Bounds on ground-state correlations in the t–J model on the trimerized chain at n = 5/6

Spin-½ electrons move on an infinite one-dimensional lattice with sites A, B and C in each cell, and the operators c are projected so that no site is doubly occupied. Each cell's bonds, with the far end's cell offset in brackets, are of two types:
  α (in trimers): A–B, B–C, with t = 1, J = 1.5
  β (between trimers): C–A(1), with t = 0.8, J = 0.96
Each site has two bonds.

  H = Σ_bonds [−t T_ij + J(S_i·S_j − (1/4) n_i n_j)],

with T_ij = Σ_σ (c†_iσ c_jσ + h.c.), n_i = n_i↑ + n_i↓ and S_i the spin at i. There are n = 5/6 electrons per site, or 5/2 per cell, and e is the ground-state energy per site. What can be proved about ⟨n(C0) n(A1)⟩ and ⟨T(A0,B0)⟩ and about other local means, in any ground state averaged over the translations and point symmetries of H? Sites are named by position, so B1 is site B of cell 1.

Bounds and proved ranges are rounded outwards (lower ends down, upper ends up), and a tiny safety margin can shift even round values. Percentages and ratios come from the printed numbers.

Averaging also over spin rotations changes none of the means bounded here. The state's expectation values (moments) have the given density, and obey four more kinds of constraint. Minimizing and maximizing a mean over all symmetric moments that do so is a semidefinite program, whose dual certifies the range.

Positivity: ⟨O†O⟩ ≥ 0 for every O on one bond, and for all linear combinations of the following. Operators are taken from windows: those of radius 0 to 4, counted in bonds, around the sites C0 A1 hold 2, 4, 6, 8 and 10 sites. The largest supplies c_i. That of radius 3 supplies S_i; n_i; c†_i c_j; c_i c_j; ñ_i c_j; S_i c_j; S_i S_j; S_i c_l; ñ_i c_l. Here a pair i, j is a bond; l is two bonds from i; ñ_i = n_i − 2/3. Adjoints and all spin components are included. Positivity is also imposed for all O on the sites B0 C0 A1 B1. These involve 705 moments and give e ≥ −0.9586.

Energy: a ground state lies below every trial state. Uncorrelated sites, filled at random, have energy −11/48. A Fermi sea with one fixed spin direction on each site in a quadrupled cell (hardly any net spin, densities that differ by up to 0.63 on equivalent sites) gives e ≤ −0.6170. Matrix-product states of bond dimension 16, 40 and 100 give e ≤ −0.9304, −0.9317 and −0.9320. So the moments' energy is held below −0.9320.

Stationarity: ⟨[H, O]⟩ = 0 for every number-conserving O. A search among O of low degree gave 19 independent equations with no new moments, raising the bound to −0.9580. An example follows. We write S_ij = ½ c†_i σ c_j + h.c. (σ being the Pauli matrices).
O = Σ_σ c†_iσ c_jσ − h.c., with i = B1, j = A1, gives after merging equivalent terms
  −2⟨n(A1)⟩ + 2⟨n(B1)⟩ − ⟨T(A1,C1)⟩ + 0.8⟨T(C0,B1)⟩ − 0.375⟨n(A1) T(B1,C1)⟩ + 0.5⟨n(B1) T(A1,C1)⟩ + 1.5⟨S(A1)·S(B1,C1)⟩ − 2⟨S(B1)·S(A1,C1)⟩ + 0.24⟨n(C0) T(A1,B1)⟩ − 0.4⟨n(A1) T(C0,B1)⟩ − 0.96⟨S(C0)·S(A1,B1)⟩ + 1.6⟨S(A1)·S(C0,B1)⟩ = 0.
From the best trial state's unrounded means these terms are about −1.64, 1.73, −0.25, 0.09, −0.11, 0.12, −0.25, 0.44, 0.07, −0.04, 0.08 and −0.24, which cancel to two decimals. Without stationarity, the moments found at the lowest and highest ⟨n(C0) n(A1)⟩ make it 0.47 and −0.40.

Stability: the state is a ground state of H − μN for some chemical potential μ, so ⟨O†[H − μN, O]⟩ ≥ 0. This is imposed for linear combinations of one-site operators from the window of radius 3. Since μ is unknown, they have to conserve N. For Hermitian O it is the sum rule ⟨[O, [H, O]]⟩ ≥ 0:
  O = n(C0) gives ⟨T(B0,C0)⟩ + 0.8⟨T(C0,A1)⟩ ≥ 0;
  O = Sᶻ(C0) gives 0.25⟨T(B0,C0)⟩ − ⟨S(B0)·S(C0)⟩ + 0.2⟨T(C0,A1)⟩ − 0.64⟨S(C0)·S(A1)⟩ ≥ 0.

The table has the proved ranges as constraints are added, and then as some are weakened again.
constraints | ⟨n(C0) n(A1)⟩ | ⟨T(A0,B0)⟩ | seconds
single bonds and energy | 0.499 to 0.988 | −0.178 to 0.354 | <0.1
positivity and energy | 0.548 to 0.759 | 0.203 to 0.354 | 2
+ stationarity | 0.596 to 0.714 | 0.230 to 0.334 | 2
+ stability | 0.596 to 0.714 | 0.230 to 0.334 | 2
all four, with the mean-field ceiling −0.6170 | 0.499 to 0.896 | −0.001 to 0.354 | 2
no energy ceiling | 0.499 to 0.899 | −0.001 to 0.354 | 2
no energy ceiling and no stability | 0.499 to 0.904 | −0.354 to 0.354 | 2
For ⟨n(C0) n(A1)⟩, stationarity narrows the range by 44%. With no ceiling it is 3.4 times as wide. For ⟨T(A0,B0)⟩, stationarity narrows the range by 31%. With no ceiling it is 3.4 times as wide, and there stability cuts 50% of the range.

With all constraints, the proved ranges are these, beside uncertified values.
mean | bonds apart | proved range | best trial state | mean field
⟨n(B0)⟩ | 0 | 0.806 to 0.904 | 0.864 | 0.888
⟨n(A0)⟩ | 0 | 0.798 to 0.847 | 0.818 | 0.806
⟨T(A0,B0)⟩ | 1 | 0.230 to 0.334 | 0.296 | 0.187
⟨T(C0,A1)⟩ | 1 | 0.188 to 0.392 | 0.321 | 0.305
⟨T(A0,C0)⟩ | 2 | −0.024 to 0.373 | 0.251 | 0.000
⟨T(B0,A1)⟩ | 2 | −0.047 to 0.237 | 0.114 | −0.091
⟨S(C0)·S(A1)⟩ | 1 | −0.385 to −0.102 | −0.221 | −0.097
⟨S(A0)·S(B0)⟩ | 1 | −0.396 to −0.293 | −0.355 | −0.156
⟨S(B0)·S(A1)⟩ | 2 | −0.040 to 0.123 | 0.046 | 0.137
⟨S(A0)·S(C0)⟩ | 2 | −0.076 to 0.134 | 0.051 | 0.074
⟨n(C0) n(A1)⟩ | 1 | 0.596 to 0.714 | 0.642 | 0.612
⟨n(A0) n(B0)⟩ | 1 | 0.653 to 0.717 | 0.686 | 0.699
⟨n(A0) n(C0)⟩ | 2 | 0.596 to 0.711 | 0.645 | 0.638
⟨n(B0) n(A1)⟩ | 2 | 0.653 to 0.733 | 0.692 | 0.713

The sign of the spin correlation is antiferromagnetic for ⟨S(C0)·S(A1)⟩ and ⟨S(A0)·S(B0)⟩, and left open for ⟨S(B0)·S(A1)⟩ and ⟨S(A0)·S(C0)⟩. The ranges exclude the mean-field value of ⟨T(A0,B0)⟩, ⟨T(B0,A1)⟩, ⟨S(C0)·S(A1)⟩, ⟨S(A0)·S(B0)⟩ and ⟨S(B0)·S(A1)⟩. The energy itself is known to 3.7% of the 0.7028 gained over the uncorrelated sites: −0.9580 ≤ e ≤ −0.9320.